A Delsarte–Yudin test of 24 mutually unbiased bases in dimension 23 as a ground state of 1/r⁴ on ℂP²²

N = 552 pure states of a system with 23 levels act as classical particles. Unit vectors x and y have the distance r = √(1 − |⟨x,y⟩|²). The energy E sums 1/r⁴ over all 152076 pairs, and E₀ is its minimum. The candidate is all 24 mutually unbiased bases that are known to exist here.

Bounds are rounded outwards (lower ones down, upper ones up).

A vector is orthogonal to the 22 others of its basis, and has squared overlap 1/23 with the 529 in other bases.

With t = |⟨x,y⟩|², a pair has f(t) = 1/(1 − t)². The zonal polynomials of ℂP²² are P₁ = (23t − 1)/22, P₂ = (300t² − 48t + 1)/253, P₃ = (2925t³ − 975t² + 75t − 1)/2024, … Decimals are calculated from unrounded values, and then rounded.
t | partners n | f | P₁ | P₂ | P₃
0 | 22 | 1 | −1/22 | 1/253 | −1/2024
1/23 | 529 | 529/484 | 0 | −25/12167 | 91/279841
So E/N = ½ Σ n f = 290489/968. The candidate's structure factors S_k = 1 + Σ n P_k are S₁ = 0, S₂ = 0, S₃ = 2457/2116, so it's a 2-design. Any configuration's S_k are sums of squares, and for h = Σ c_k P_k,
2E/N = 552c₀ − h(1) + Σ n (f − h) + Σ_(k≥1) c_k S_k.
A bound needs h ≤ f and c₁, c₂, … ≥ 0.

Equality needs h to touch f at each of the candidate's values of t, tangentially except at 0. That takes degree 2, which the design's strength covers. The divided differences of f at 0, 1/23, 1/23 are
order 0: 1, 529/484, 529/484
order 1: 1035/484, 12167/5324
order 2: 8993/2662
Newton's products expand as
t = 1/23 + (22/23) P₁
t(t − 1/23) = 11/6348 + (1474/13225) P₁ + (253/300) P₂
So h = 3191/2904 + (14653/6050) P₁ + (206839/72600) P₂. The slack f − h = (529/5324)t(t − 1/23)²(45 − 34t)/(1 − t)² is nonnegative on [0, 1).

Hence E₀/N ≥ (552c₀ − h(1))/2 = (552 × 3191/2904 − 3083/484)/2. Both slack sums vanish exactly on the candidate, so it is a ground state, and 300.09194 ≤ E₀/N ≤ 300.09195. Newton's products have no negative coefficient on P₁, P₂, …, so the proof works for every f with nonnegative derivatives: the candidate is universally optimal in Cohn and Kumar's sense.

Lower degrees give 300.024 (degree 1, contacts at 0.042).